Two-sided bounds on the three lowest P° levels of charges −2, −1, +3 with masses 1, 2, ∞

Particles 1, 2 and 3 have charges −2, −1, +3 and masses 1, 2, ∞, and move in continuous space. With ħ = 1,
H = p₁²/2 + p₂²/4 − 6/r₁ − 3/r₂ + 2/r₁₂,
where r₁ and r₂ are measured from particle 3.
The P° sector has L = 1 and odd parity. Its continuum starts at E∞ = −18, the 1s energy of the pair (1, 3). Enclose its lowest levels E₁ ≤ E₂ ≤ E₃, relative to the binding energies Bₖ = E∞ − Eₖ.

Bounds and the final ranges are rounded outwards (lower ends down, upper ends up). Gaps, shortfalls and percentages in the text come from the printed numbers, unless stated otherwise.

Dropping the repulsion. Removing the positive term 2/r₁₂ lowers every level and leaves the hydrogenic energies −18/n₁² − 9/n₂², of which those with both particles above 1s lie in the continuum. So E₁ ≥ −20.2500 (1s2p), E₂ ≥ −19.0000 (1s3p), E₃ ≥ −18.5625 (1s4p) and E₄ ≥ −18.3600 (1s5p). Particle 1's orbital is named first. The radial functions begin 1s ∝ exp(−6r₁), 2p ∝ r₂ exp(−3r₂), 3p ∝ r₂(1 − r₂) exp(−2r₂), 4p ∝ r₂(1 − 1.5r₂ + 0.45r₂²) exp(−1.5r₂) and 5p ∝ r₂(1 − 1.8r₂ + 0.864r₂² − 0.1152r₂³) exp(−1.2r₂).

Bazley's projection. Part of the repulsion can be put back: summed over the lowest j of these states, Cauchy–Schwarz gives 1/r₁₂ ≥ Σ |m⟩(D⁻¹)ₘₙ⟨n| with Dₘₙ = ⟨m|r₁₂|n⟩. For 1s2p, 1s3p, 1s4p and 1s5p,
D ≈ [0.874, −0.285, −0.118, −0.0708; −0.285, 2.10, −0.621, −0.253; −0.118, −0.621, 3.84, −1.06; −0.0708, −0.253, −1.06, 6.09],
2D⁻¹ ≈ [2.44, 0.387, 0.157, 0.0718; 0.387, 1.08, 0.210, 0.0858; 0.157, 0.210, 0.591, 0.113; 0.0718, 0.0858, 0.113, 0.353],
whose diagonal keeps 84%, 82%, 80% and 74% of their mean repulsions 2.91, 1.31, 0.738 and 0.474. Adding such a matrix, unrounded, to the j energies and diagonalizing gives the bounds below, for some of the j tried. States left out keep their energies, and are named in brackets where they set a bound.
j | up to | E₁ ≥ | E₂ ≥ | E₃ ≥ | E₄ ≥
1 | 1s2p | −19.0000 (1s3p) | −18.5625 (1s4p) | −18.3600 (1s5p) | −18.2500 (1s6p)
2 | 1s3p | −18.5625 (1s4p) | −18.3600 (1s5p) | −18.2634 | −18.2500 (1s6p)
3 | 1s4p | −18.3600 (1s5p) | −18.2714 | −18.2500 (1s6p) | −18.1837 (1s7p)
4 | 1s5p | −18.2714 | −18.2500 (1s6p) | −18.1837 (1s7p) | −18.1407 (1s8p)
5 | 1s6p | −18.2714 | −18.1837 (1s7p) | −18.1407 (1s8p) | −18.1173
9 | 1s10p | −18.2714 | −18.1173 | −18.0744 (1s11p) | −18.0651
10 | 1s11p | −18.2714 | −18.1173 | −18.0651 | −18.0625 (1s12p)
11 | 1s12p | −18.2714 | −18.1173 | −18.0651 | −18.0533 (1s13p)
12 | 1s13p | −18.2714 | −18.1173 | −18.0651 | −18.0460 (1s14p)
13 | 1s14p | −18.2714 | −18.1173 | −18.0651 | −18.0413
14 | 1s15p | −18.2714 | −18.1173 | −18.0651 | −18.0413

Temple and Lehmann. Take the bound on E₄ as ρ = −18.0413. No level lies between E₃ and ρ, so (H − E₃)(H + 18.0413) ≥ 0. Any ψ with ⟨H⟩ < −18.0413 and variance σ² then gives E₃ ≥ ⟨H⟩ − σ²/(−18.0413 − ⟨H⟩). Temple's bound uses the third Rayleigh–Ritz function, and Lehmann's the function that maximizes the right-hand side, among
ψ = [w₂P(Ω) + w₁P(Ω − 2)] exp(−6r₁ − 0.38r₂) + [w₂P(Ω − 1) + w₁P(Ω − 2)] exp(−6.9r₁ − 6.9r₂),
where wⱼ = xⱼ + iyⱼ, and each P(n) is any polynomial of degree n in r₁, r₂, r₁₂ (absent for n < 0). For φ = w₂ exp(−6r₁ − 0.38r₂), with θᵢ the angle at particle i,
Hφ/φ ≈ −18.0361 − 2.62/r₂ + 2/r₁₂,
[H, r₁₂]φ/φ ≈ −2/r₁₂ + 6 cos θ₁ + 0.19 cos θ₂ + 0.5w₁/(w₂r₁₂),
so a factor 1 + (4/3)r₁₂ cancels φ's pole at r₁₂ = 0. The table gives the Ritz upper bound, that function's variance, the two lower bounds, and the gap from Lehmann to Ritz.
Ω | terms | Ritz | σ² | Temple | Lehmann | gap/B₃ | seconds
1 | 5 | −9.990 | 156 | – | – | – | 0.01
2 | 16 | −18.056 | 0.00222 | −18.21 | −18.077 | 0.33 | 0.03
3 | 38 | −18.0612 | 0.00319 | −18.23 | −18.0657 | 0.071 | 0.08
4 | 75 | −18.0627 | 0.00180 | −18.147 | −18.0654 | 0.043 | 0.2
5 | 131 | −18.0629 | 5.77e-4 | −18.090 | −18.0648 | 0.030 | 0.7
6 | 210 | −18.0630 | 1.55e-4 | −18.0702 | −18.0642 | 0.019 | 2
Up to Ω = 1 the Ritz value exceeds −18.0413, so no lower bound is given. Interval arithmetic certifies −18.0642 ≤ E₃ ≤ −18.0630, and the upper bound gives the scale B₃ ≈ 0.0630.

A certificate of 10 terms:
ψ = (1 − 1.8r₂ − 0.014r₁₂ + 0.58r₂² + 0.0047r₂r₁₂ − 0.044r₂³ − 0.00033r₂²r₁₂) w₂ exp(−6r₁ − 0.38r₂) + (−1.2 − 21r₂² − 12r₁r₂) w₂ exp(−6.9r₁ − 6.9r₂)
has ⟨H⟩ ≈ −18.05011 and σ² ≈ 1.37e-4. Subtracting 1.37e-4/0.00881 gives E₃ ≥ −18.0657, which is 0.043 B₃ short of the upper bound. Refitting without each term in turn, with unrounded coefficients, multiplies the shortfall by 1.1, 1.8, 1.0, 3.1, 1.1, 5.6, 1.1, 1.0, 1.0, 1.0. With so few terms the bound is still weaker than Bazley's −18.0651.

What mattered for E₃. With the space at Ω = 4 restricted in one way at a time, the unrounded bounds lie this far from the unrounded Ritz value at Ω = 6, in units of B₃:
restriction | terms | Ritz above | Lehmann below
full space | 75 | 0.0045 | 0.038
without exp(−6.9r₁ − 6.9r₂) | 45 | 0.0086 | 0.041
no r₁₂ in P | 37 | 0.0069 | 0.043
even powers of r₁₂ in P | 49 | 0.0051 | 0.040
P linear in r₁₂ | 59 | 0.0045 | 0.038
P quadratic in r₁₂ | 70 | 0.0045 | 0.038
only the factor w₂ | 55 | 0.0046 | 0.038
exact cusps for each factor and exponential | 46 | 0.17 | 0.075

Level 2. The lower bound on E₃ now serves as ρ = −18.0642, with
ψ = [w₂P(Ω) + w₁P(Ω − 2)] exp(−6r₁ − 0.51r₂) + [w₂P(Ω − 1) + w₁P(Ω − 2)] exp(−6.9r₁ − 6.9r₂). Its first term has Hφ/φ ≈ −18.065 − 2.49/r₂ + 2/r₁₂.
Ω | terms | Ritz | σ² | Temple | Lehmann | gap/B₂ | seconds
1 | 5 | −18.102 | 0.00682 | −18.29 | −18.159 | 0.51 | 0.01
2 | 16 | −18.1102 | 0.0112 | −18.36 | −18.1191 | 0.079 | 0.03
3 | 38 | −18.1119 | 0.00679 | −18.26 | −18.1155 | 0.032 | 0.07
4 | 75 | −18.1122 | 0.00224 | −18.159 | −18.1148 | 0.023 | 0.2
5 | 131 | −18.1122 | 5.81e-4 | −18.125 | −18.1142 | 0.018 | 0.6
6 | 210 | −18.11228 | 1.28e-4 | −18.1150 | −18.11310 | 0.0073 | 2
At Ω = 2, by the unrounded values, Lehmann gives up about 0.025 in ⟨H⟩ to cut σ² from 0.0112 to 7.17e-4. So −18.11310 ≤ E₂ ≤ −18.11228, and the upper bound gives the scale B₂ ≈ 0.1123.

A certificate of 9 terms:
ψ = (1 − 3.5r₂ − 0.085r₁₂ + 0.26r₁r₂ − 0.26r₁r₁₂ + 0.0093r₁₂² + 0.19r₂³ − 0.056r₁r₂² + 0.056r₁r₂r₁₂) w₂ exp(−6r₁ − 0.51r₂)
has ⟨H⟩ ≈ −18.07889 and σ² ≈ 5.40e-4. Subtracting 5.40e-4/0.01469 gives E₂ ≥ −18.1157, which is 0.030 B₂ short of the upper bound. Refitted without each term in turn, the shortfall grows by factors of 1.0, 1.9, 1.1, 1.1, 1.1, 1.1, 13, 1.1, 1.1.

Where the slack in E₂ is. By quadrature, each range of the larger distance holds these shares of the Ritz function's probability and variance:
max(r₁, r₂) | probability at Ω = 4 | σ² at Ω = 2 | σ² at Ω = 4
below 0.08 | < 0.1% | 1.8% | 5.2%
0.08 to 0.7 | 0.5% | 63.0% | 58.1%
0.7 to 6 | 45.4% | 32.4% | 29.7%
6 to 20 | 54.1% | 2.8% | 6.2%
above 20 | < 0.1% | < 0.1% | 0.8%

Level 1. The lower bound on E₂, rounded down, now serves as ρ = −18.114, with
ψ = [w₂P(Ω) + w₁P(Ω − 2)] exp(−6r₁ − 1.7r₂) + [w₂P(Ω − 1) + w₁P(Ω − 2)] exp(−6.9r₁ − 6.9r₂). Its first term has Hφ/φ ≈ −18.7225 − 1.3/r₂ + 2/r₁₂.
Ω | terms | Ritz | σ² | Temple | Lehmann | gap/B₁ | seconds
0 | 1 | −18.1378 | 0.481 | −39 | −39 | 82 | 0.01
1 | 5 | −18.2367 | 0.0932 | −19.00 | −18.69 | 1.8 | 0.01
2 | 16 | −18.2514 | 0.0241 | −18.43 | −18.322 | 0.28 | 0.03
3 | 38 | −18.2534 | 0.00381 | −18.281 | −18.265 | 0.046 | 0.09
4 | 75 | −18.2536 | 4.49e-4 | −18.2569 | −18.2548 | 0.0047 | 0.3
5 | 131 | −18.25365 | 4.22e-5 | −18.25396 | −18.25376 | 4.3e-4 | 0.7
6 | 210 | −18.253657 | 4.22e-6 | −18.253688 | −18.253669 | 4.7e-5 | 2
So −18.253669 ≤ E₁ ≤ −18.253657, and the upper bound gives the scale B₁ ≈ 0.2537.

A certificate of 8 terms:
ψ = (1 + 1.2r₂ + 0.12r₁₂ − 0.54r₁r₂ + 0.58r₁r₁₂ + 0.64r₂³ − 0.016r₁r₁₂²) w₂ exp(−6r₁ − 1.7r₂) + (7.5r₂r₁₂) w₂ exp(−6.9r₁ − 6.9r₂)
has ⟨H⟩ ≈ −18.2380 and σ² ≈ 0.0111. Subtracting 0.0111/0.124 gives E₁ ≥ −18.328, which is 0.29 B₁ short of the upper bound. Refitted without each term in turn, the shortfall grows by factors of 1.5, 1.4, 1.2, 1.4, 1.4, 4.3, 1.0, 1.2. With so few terms the bound is still weaker than Bazley's −18.2714.

Lehmann's bound on E₁ at Ω = 4, with other proved values of ρ, each rounded down, and its shortfall from the upper bound −18.253657:
level that ρ bounds, and how | ρ | E₁ ≥ | shortfall/B₁
E₂, Bazley, j = 4 | −18.25 | −18.298 | 0.17
E₂, Bazley, j = 14 | −18.118 | −18.2548 | 0.0045
E₂, as above | −18.114 | −18.2548 | 0.0045
Lehmann's method can also skip a level. Bazley gives E₃ ≥ −18.066, and if (H − E)(H + 18.066) is negative on a two-dimensional space, then two levels lie in between, so E₁ > E. At Ω = 4 that gives E₁ ≥ −18.2545, and cuts the shortfall from 0.0045 to 0.0033 B₁.

Bazley's slack. At j = 14, with an eigenvector of about 0.782 1s3p − 0.569 1s2p − 0.25 1s4p + 0.0090 1s5p + …, the bound E₁ ≥ −18.2714 falls short of the best upper bound by 0.070 B₁. By the unrounded bounds, adding the single state 2s2p recovers 2.8% of the shortfall, 2p2s 9.9%, 2p3s 1.4%, 2p3d 17% and 3s2p 0.24%. Adding 2s3p recovers under 0.001%. These gains needn't add, and these states together recover 29%.

What follows. Far out, particle 2 feels −1/r and has reduced mass 2, so B = 1/ν² defines an effective quantum number ν. The last 3 columns show how far each lower bound falls short of the best upper one, divided by that level's scale.
k | Bₖ | ν | no repulsion | Bazley | Lehmann
1 | 0.253657 to 0.253669 | 1.985 to 1.986 | 7.9 | 0.070 | 4.7e-5
2 | 0.11228 to 0.11310 | 2.97 to 2.99 | 7.9 | 0.045 | 0.0073
3 | 0.0630 to 0.0642 | 3.94 to 3.99 | 7.9 | 0.033 | 0.019